A sum of squares for free fermions on a graph of six sites and eight bonds

The c are fermion operators, and n = c†c. There are N particles. Enclose the lowest eigenvalue E₀ of
  (a) H = −n₄ − (c†₁c₂ + c†₁c₃ + c†₁c₄ + c†₂c₃ + c†₂c₄ + c†₃c₄ + c†₄c₅ + c†₅c₆ + h.c.); N = 2
  (b) H = −2n₄ − n₅ − 2n₆ − (2c†₁c₂ + 2c†₁c₃ + 2c†₁c₄ + 2c†₂c₃ + 2c†₂c₄ + 2c†₃c₄ + c†₄c₅ + c†₅c₆ + h.c.); N = 3

Bounds are rounded outwards (lower ones down, upper ones up). Unless stated otherwise, percentages come from the rounded numbers as printed.

(a) The aim is to write the energy as a constant plus squares A†A, whose means cannot be negative. H is unchanged by complex conjugation and the site permutations (1 2 3) and (1 2). Average the ground state over the group that these generate, and write ≃ between operators that then have equal means. Then H ≃ −n₄ − 6c†₁c₂ − 6c†₁c₄ − 2c†₄c₅ − 2c†₅c₆. Take
  A₁ = 2c₂ − c₃ − c₄ + c₅ − c₆
    A₁†A₁ = 4n₂ + n₃ + n₄ + n₅ + n₆ − (2c†₂c₃ + 2c†₂c₄ − 2c†₂c₅ + 2c†₂c₆ − c†₃c₄ + c†₃c₅ − c†₃c₆ + c†₄c₅ − c†₄c₆ + c†₅c₆ + h.c.) ≃ 5n₁ + n₄ + n₅ + n₆ − 4c†₁c₂ − 2c†₁c₄ + 2c†₁c₅ − 2c†₁c₆ − 2c†₄c₅ + 2c†₄c₆ − 2c†₅c₆
  A₂ = 6c†₁ + 6c†₂ + 6c†₃ + 7c†₄ + c†₅ − c†₆
    A₂†A₂ = 159 − 36n₁ − 36n₂ − 36n₃ − 49n₄ − n₅ − n₆ − (36c†₁c₂ + 36c†₁c₃ + 42c†₁c₄ + 6c†₁c₅ − 6c†₁c₆ + 36c†₂c₃ + 42c†₂c₄ + 6c†₂c₅ − 6c†₂c₆ + 42c†₃c₄ + 6c†₃c₅ − 6c†₃c₆ + 7c†₄c₅ − 7c†₄c₆ − c†₅c₆ + h.c.) ≃ 159 − 108n₁ − 49n₄ − n₅ − n₆ − 216c†₁c₂ − 252c†₁c₄ − 36c†₁c₅ + 36c†₁c₆ − 14c†₄c₅ + 14c†₄c₆ + 2c†₅c₆
  A₃ = c†₄ + c†₅ + c†₆
    A₃†A₃ = 3 − n₄ − n₅ − n₆ − (c†₄c₅ + c†₄c₆ + c†₅c₆ + h.c.) ≃ 3 − n₄ − n₅ − n₆ − 2c†₄c₅ − 2c†₄c₆ − 2c†₅c₆
  (Σn − 2) ≃ −2 + 3n₁ + n₄ + n₅ + n₆, whose mean is 0
Let W = 18A₁†A₁ + A₂†A₂ + 24A₃†A₃ + 6(Σn − 2), and compare it with the energy term by term:
operator | coefficient in W | in 48H
c†₁c₂ | 18·(−4) − 216 = −288 | −288
c†₁c₄ | 18·(−2) − 252 = −288 | −288
c†₄c₅ | 18·(−2) − 14 + 24·(−2) = −98 | −96
c†₅c₆ | 18·(−2) + 2 + 24·(−2) = −82 | −96
n₄ | 18 − 49 + 24·(−1) + 6 = −49 | −48
n₁ | 18·5 − 108 + 6·3 = 0 | 0
c†₁c₅ | 18·2 − 36 = 0 | 0
c†₁c₆ | 18·(−2) + 36 = 0 | 0
c†₄c₆ | 18·2 + 14 + 24·(−2) = 2 | 0
n₅ | 18 − 1 + 24·(−1) + 6 = −1 | 0
n₆ | 18 − 1 + 24·(−1) + 6 = −1 | 0
1 | 159 + 24·3 + 6·(−2) = 219 | 0
So 48H ≃ W − 219 + n₄ + n₅ + n₆ + 2c†₄c₅ − 2c†₄c₆ − 14c†₅c₆. As ⟨W⟩ ≥ 0 and products of n's have means in [0, 1] and the other terms in [−½, ½], E₀ ≥ (−219 − 1 − 1 − 7)/48 = −19/4 = −4.75.

For an upper bound, take the state (unnormalized; a ket lists its sites' occupations, and its own creation operators stand in the order of those sites):
  3|100100⟩ + 5|100010⟩ + 4|100001⟩ + 3|010100⟩ + 5|010010⟩ + 4|010001⟩ + 3|001100⟩ + 5|001010⟩ + 4|001001⟩ + 6|000110⟩ + 5|000101⟩ + |000011⟩ on sites 1, 2, 3, 4, 5 and 6, with ⟨c†₁c₂⟩ = ⟨c†₁c₃⟩ = ⟨c†₁c₄⟩ = ⟨c†₂c₃⟩ = ⟨c†₂c₄⟩ = ⟨c†₃c₄⟩ = ⟨c†₄c₅⟩ = 25/106, ⟨c†₅c₆⟩ = 45/106, ⟨n₄⟩ = 22/53
This gives −14·(25/106) − 2·(45/106) = −220/53 from the hopping and −22/53 from the site terms. So ⟨H⟩ = −242/53 ≤ −4.5660.

Hence −4.75 ≤ E₀ ≤ −4.5660, a gap of 4.4% of the energy that the trial state gains by hopping (4.151). Numerically (uncertified) E₀ ≈ −4.5707, so the lower bound has 97% of the slack. Of the unrounded lower bound's slack in the ground state, in shares rounded to add up, the squares in turn hold 22%, 2%, 22%, and the leftover terms 54%.

(b) Average as before. Then H ≃ −2n₄ − n₅ − 2n₆ − 12c†₁c₂ − 12c†₁c₄ − 2c†₄c₅ − 2c†₅c₆. Take
  A₁ = c₁ − c₂
    A₁†A₁ = n₁ + n₂ − (c†₁c₂ + h.c.) ≃ 2n₁ − 2c†₁c₂
  A₂ = c†₅ + 3c†₆
    A₂†A₂ = 10 − n₅ − 9n₆ − (3c†₅c₆ + h.c.) ≃ 10 − n₅ − 9n₆ − 6c†₅c₆
  A₃ = 5c†₁ + 5c†₂ + 5c†₃ + 6c†₄
    A₃†A₃ = 111 − 25n₁ − 25n₂ − 25n₃ − 36n₄ − (25c†₁c₂ + 25c†₁c₃ + 30c†₁c₄ + 25c†₂c₃ + 30c†₂c₄ + 30c†₃c₄ + h.c.) ≃ 111 − 75n₁ − 36n₄ − 150c†₁c₂ − 180c†₁c₄
  A₄ = 3c†₄ + 5c†₅
    A₄†A₄ = 34 − 9n₄ − 25n₅ − (15c†₄c₅ + h.c.) ≃ 34 − 9n₄ − 25n₅ − 30c†₄c₅
  (Σn − 3) ≃ −3 + 3n₁ + n₄ + n₅ + n₆, whose mean is 0
Let W = 15A₁†A₁ + 5A₂†A₂ + A₃†A₃ + A₄†A₄ + 15(Σn − 3):
operator | in W | in 15H
c†₁c₂ | 15·(−2) − 150 = −180 | −180
c†₁c₄ | −180 | −180
c†₄c₅ | −30 | −30
c†₅c₆ | 5·(−6) = −30 | −30
n₄ | −36 − 9 + 15 = −30 | −30
n₅ | 5·(−1) − 25 + 15 = −15 | −15
n₆ | 5·(−9) + 15 = −30 | −30
n₁ | 15·2 − 75 + 15·3 = 0 | 0
1 | 5·10 + 111 + 34 + 15·(−3) = 150 | 0
So 15H ≃ W − 150. As ⟨W⟩ ≥ 0, E₀ ≥ −10.

For an upper bound, take the state:
  |100110⟩ + 3|100101⟩ + 5|100011⟩ + |010110⟩ + 3|010101⟩ + 5|010011⟩ + |001110⟩ + 3|001101⟩ + 5|001011⟩ + 6|000111⟩ on sites 1, 2, 3, 4, 5 and 6, with ⟨c†₁c₂⟩ = ⟨c†₁c₃⟩ = ⟨c†₂c₃⟩ = 35/141, ⟨c†₁c₄⟩ = ⟨c†₂c₄⟩ = ⟨c†₃c₄⟩ = 10/47, ⟨c†₄c₅⟩ = 15/47, ⟨c†₅c₆⟩ = 3/47, ⟨n₄⟩ = 22/47, ⟨n₅⟩ = 38/47, ⟨n₆⟩ = 46/47
This gives −12·(35/141) − 12·(10/47) − 2·(15/47) − 2·(3/47) = −296/47 from the hopping and −2·(22/47) − 38/47 − 2·(46/47) = −174/47 from the site terms. So ⟨H⟩ = −10. The bounds meet, so E₀ = −10.